Weighted clusters for the spin-1 Heisenberg model on an eight-coordinated trigonal net, J = (−1, 0.5)

Spins 1 sit on an infinite eight-coordinated trigonal net. Its 3D cell has three sites (A1 to A3), and A2(0,−1,1) is A2 shifted by (0,−1,1) cells. Each cell's twelve bonds form two symmetry classes:
class 1, J₁ = −1: A1–A2, A1–A2(0,−1,1), A1–A3, A1–A3(1,−1,0), A2–A3, A2–A3(1,0,−1) (making sheets)
class 2, J₂ = 0.5: A1–A1(1,0,0), A1–A1(0,0,1), A2–A2(1,0,0), A2–A2(0,1,0), A3–A3(0,1,0), A3–A3(0,0,1) (making sheets)
H = Σ J Sᵢ·Sⱼ counts each bond once, with ħ = 1. Bound the ground-state energy per site, e.

Bounds are rounded outwards (lower ones down, upper ones up), and a tiny safety margin can shift even round values. Gaps and percentages come from the printed numbers.

Let c₁, c₂ be the means of ⟨S·S⟩ over each class. Then e = −2c₁ + c₂. Adding angular momenta shows −c₁ ≥ −1 on a bond and 4c₂ ≥ −5 on a four-arm star (A1, A1(1,0,0), A1(−1,0,0), A1(0,0,1), A1(0,0,−1)). Multiplying by 2 and 0.25 and summing gives e ≥ −3.2500.

Any state bounds e from above. These repeat a unit along the given cell vectors, perhaps with commuting or disjoint gates on top, so that interval arithmetic can evaluate them on the infinite lattice.
optimized unit | repeated by | e ≤
six unentangled spins | (1,−1,0) (0,1,1) (0,1,−1) | −3 + 10⁻⁶
six spins with 24 commuting gates exp(−iθSᶻSᶻ), one a bond, in local axes | (1,−1,0) (0,1,1) (0,1,−1) | −3.0431
two 10-site and one 4-site cluster | (2,0,0) (0,2,0) (0,0,2) | −3.0162
two 10-site and one 4-site cluster joined by six 3-site and three 2-site gates | (2,0,0) (0,2,0) (0,0,2) | −3.0183

For Anderson's cluster bound, spread one cell's total couplings, −6 for c₁ and 3 for c₂, over the matching terms in a cluster, to make an operator W. Averaged over its symmetry copies, ⟨W⟩ = 3e in the ground state, so e ≥ λ/3 for its lowest eigenvalue λ. The weights can be tuned, and other terms added with weights that cancel over equivalent places, since neither changes that average. These are five of 38 clusters tried with tuned weights, each the best trade-off of bound and simplicity in its size range, except IV, picked as a weaker contrast:
I, a class-1 bond with two of its 13 neighbours and one further site: A1, A2, A3(1,−1,0), A3(1,0,−1), A3(1,0,0)
II, a class-2 square with two of its 24 neighbours: A1, A1(1,0,0), A1(1,0,1), A1(0,0,1), A3(1,0,0), A2(0,0,1)
III, a class-2 square with four of its 24 neighbours: A1, A1(1,0,0), A1(1,0,1), A1(0,0,1), A2(0,0,1), A3(1,0,0), A2(1,−1,1), A3(1,−1,1)
IV, a square with four of its 22 neighbours: A1, A2, A2(0,−1,0), A1(0,0,−1), A1(1,0,0), A2(1,0,0), A1(−1,0,−1), A2(−1,−1,0)
V, a class-1 triangle with six of its 18 neighbours and one further site: A1, A2, A3, A1(0,0,−1), A3(0,0,−1), A2(0,0,−1), A2(−1,0,0), A2(0,−1,0), A1(−1,0,0), A3(0,−1,0)

The table has certified lower bounds on e, with the number of free weights in brackets. The gap is from a row's best bound to the best trial state's energy, relative to that energy's magnitude, 3.0431.
cluster | sites | bonds by class | equal weights | tuned weights | added pair terms | added four-site terms | gap | seconds
I | 5 | 3+2 | −3.3549 | −3.3270 (1) | −3.3270 (2) | none free | 9.3% | 0.2
II | 6 | 3+4 | −3.2949 | −3.2807 (2) | −3.2807 (4) | none free | 7.8% | 0.2
III | 8 | 6+4 | −3.2503 | −3.2261 (1) | −3.2179 (6) | −3.2179 (15) | 5.7% | 0.5
IV | 8 | 4+6 | −3.3122 | −3.2826 (2) | −3.2826 (4) | none free | 7.9% | 0.5
V | 10 | 11+6 | −3.2356 | −3.2083 (8) | −3.2079 (30) | not run | 5.4% | 24
On V, tuned weights close 14% of the gap from −3.2356 and added pair terms 0.21%.

Number the sites of III from 1 to 8. Each row's terms share its weight evenly.
for | terms | equal weight | mean in a ground state of that W | tuned weight
c₁ | 2–6, 2–7, 4–5, 4–8 | −4 | 0.959 | −6.49
c₁ | 5–6, 7–8 | −2 | 1.000 | 0.49
c₂ | 1–2, 1–4, 2–3, 3–4 | 3 | −1.306 | 3
Equal weights let c₁ be 0.959 on 2–6 but 1.000 on the equivalent 5–6. Tuning gives these two terms the weights −1.6 and 0.25, and both means become 0.979 in a mixture of the tuned W's lowest states. For total Sᶻ = 2, 3, 4, 5, 6, W's lowest levels are −9.6783, −9.6783, −9.6783, −8.5834, −7.1570, and no other sector goes below the least of them. With these rounded weights, interval Cholesky factorization proves W ≥ −9.6783, so e ≥ −3.2261.

That optimum still tells apart operators that the lattice makes equivalent. Added terms equalize the set below, the best of up to four tried, using one of the five further free weights.
added terms | mean beforehand | weight
S·S on 2–5, 2–8, 4–6, 4–7 | 0.965 | −1.8
S·S on 5–8, 6–7 | 1.000 | 1.8
The three earlier weights are now −6, 0, 3. With this rounding, W ≥ −9.6547, so e ≥ −3.2183, a gain of 0.0078. The table's −3.2179 comes from a separate certificate, with all six free weights tuned to seven decimals.

The best lower bound is the table's entry for V with added pair terms, whose certificate isn't printed. So −3.2079 ≤ e ≤ −3.0431, which is 0.0431 to 0.2079 below the unentangled state's −3. Quantum Monte Carlo on 1536 sites at temperature 1/20 gives an uncertified −3.0552 ± 0.0008, 93% of the way from the lower bound to the upper.
uncertified mean | optimum of cluster V | best trial state | difference × coefficient in e
c₁ | 0.9755 | 0.9852 | −0.0194
c₂ | −1.2569 | −1.0728 | 0.1841
The last column adds up to 0.1647, which differs from cluster V's gap of 0.1648 owing to rounding.

Retuning cluster III, without added terms, at other values of J₂ gives these bounds, beside its uncertified means:
J₂ | e ≥ | c₁ | c₂
−0.1 | −2.2001 | 1.00 | 1.00
0.1 | −2.2366 | 1.00 | −1.20
0.3 | −2.7243 | 0.99 | −1.24
0.7 | −3.7381 | 0.97 | −1.29
0.9 | −4.2580 | 0.95 | −1.31
1.3 | −5.3166 | 0.92 | −1.34
Used as a trial state at another J₂, the original ground state has energy e + (2c₂)(J₂ − 0.5), which can't be below that row's bound. Since e ≤ −3.0431, J₂ = 1.3 gives c₂ ≥ (−5.3166 + 3.0431)/1.6 ≥ −1.421 and J₂ = 0.1 gives c₂ ≤ (−2.2366 + 3.0431)/(−0.8) ≤ −1.008.